Relaxation rate of a birth–death process with saturable gain

A count n = 0, 1, 2, … rises by one at rate b(n) = 4n + (n + 1)/(n + 2) (division + saturable gain) and falls by one at rate d(n) = 0.02n(n − 1)(n − 2) + 16n/(n + 6) (three-body loss + Michaelis–Menten removal). Bound the generator's gap Δ, with no cut-off on n.

Bounds are rounded outwards (lower ones down, upper ones up), and the constant B in Hardy's inequality is rounded up. Percentages come from the printed bounds.

For any observable f, the differences f(n+1) − f(n) decay under a tridiagonal matrix whose row n is −d(n), a(n) = b(n) + d(n+1), −b(n+1). Constants drop out, so its lowest level is Δ. A positive trial vector with successive ratios v(n) gives Chen's Barta-type bound Δ ≥ inf κ(n), κ = a(n) − d(n)/v(n−1) − b(n+1)v(n).
With v = 1, κ = (3n⁶ + 51n⁵ + 85n⁴ − 3075n³ − 17958n² − 35006n − 23700)/[50(n + 7)(n + 3)(n + 6)(n + 2)], and runs −79/42, −199/84, −2.60, −2.61, −2.43, −2.09, …. Its least value is at n = 3, and gives no bound.

From π(n+1)/π(n) = b(n)/d(n+1), the equilibrium π runs 0.0027, 0.00060, 0.00070, 0.0011, 0.0021, 0.0041, 0.0083, 0.0161, 0.0293, 0.0490, 0.0741, 0.1006, 0.1219, 0.1318, 0.1271, 0.1096, 0.0847, 0.0589, 0.0369, 0.0210, 0.0108, 0.0051, …, with median 13 and peaks at 0 and 13. Hardy's inequality gives Δ ≥ 1/(4B), where B is the largest product of a tail's probability and the resistance Σ1/(πb) between it and the median. From the unrounded π, the largest on each side are 0.00273 × 1374 for n ≤ 0 and 0.221 × 0.431 for n ≥ 16. So Δ ≥ 1/(4 × 3.76) ≥ 0.0664.

To force κ ≥ x, take p(n) = b(n+1)v(n) from the pivots p(n) = a(n) − x − b(n)d(n)/p(n−1). Long values of b, d and a are shown to five digits, but used unrounded:
n | b | d | a | p at x = 0.25, rounded down | at 0.251, up
0 | 0.5 | 0 | 39/14 | 2.5357 | 2.5348
1 | 14/3 | 16/7 | 26/3 | 4.21 | 4.2076
2 | 8.75 | 4 | 4261/300 | 5.6397 | 5.6341
3 | 12.8 | 409/75 | 19.68 | 7.0529 | 7.0397
4 | 101/6 | 6.88 | 8351/330 | 8.6353 | 8.6037
5 | 146/7 | 466/55 | 1094/35 | 10.542 | 10.467
6 | 24.875 | 10.4 | 37.690 | 12.9 | 12.724
7 | 260/9 | 833/65 | 44.752 | 15.802 | 15.405
8 | 32.9 | 2776/175 | 52.58 | 19.303 | 18.452
9 | 406/11 | 19.68 | 3372/55 | 23.429 | 21.693
10 | 491/12 | 24.4 | 71.070 | 28.207 | 24.797
11 | 584/13 | 2563/85 | 81.990 | 33.717 | 27.113
12 | 685/14 | 556/15 | 94.196 | 40.156 | 27.054
13 | 794/15 | 45.267 | 8086/75 | 47.892 | 18.994
14 | 56.9375 | 54.88 | 122.97 | 57.47 | −41.796
15 | 1036/17 | 2311/35 | 139.78 | 69.51 | –
16 | 1169/18 | 4336/55 | 158.37 | – | –
As p(15) ≥ b(16), continue with v = 1. Then κ(16 + j) − 0.25 ≥ (6j⁶ + 678j⁵ + 31345j⁴ + 755320j³ + 9943339j² + 67162052j + 178880380)/[100(j + 23)(j + 19)(j + 18)(j + 22)] ≥ 0, so Δ ≥ 0.25. The pivot −41.796 shows that a finite block has a level at or below 0.251, so Δ ≤ 0.251.

The same two tests, with x optimized:
pivots kept | tail v | Δ ≥ | Δ ≤ | width over the best upper bound | seconds
3 | 1 | none | 0.770 | – | 0.3
6 | 1 | none | 0.314 | – | 0.3
9 | 1 | none | 0.2595 | – | 0.3
13 | 1 | 0.2457 | 0.2516 | 2.4% | 0.3
16 | 1 | 0.25022 | 0.25069 | 0.19% | 0.3
19 | 1 | 0.250471 | 0.250513 | 0.017% | 0.3
22 | 1 | 0.250486 | 0.250489 | 0.0012% | 0.3

So 0.250486 ≤ Δ ≤ 0.250489, a width of 0.0012% of the upper bound. Hardy reaches 27% of that bound. The test function n has ⟨b⟩/Var n ≈ 53.5/9.98, about 21.4 times that bound (uncertified).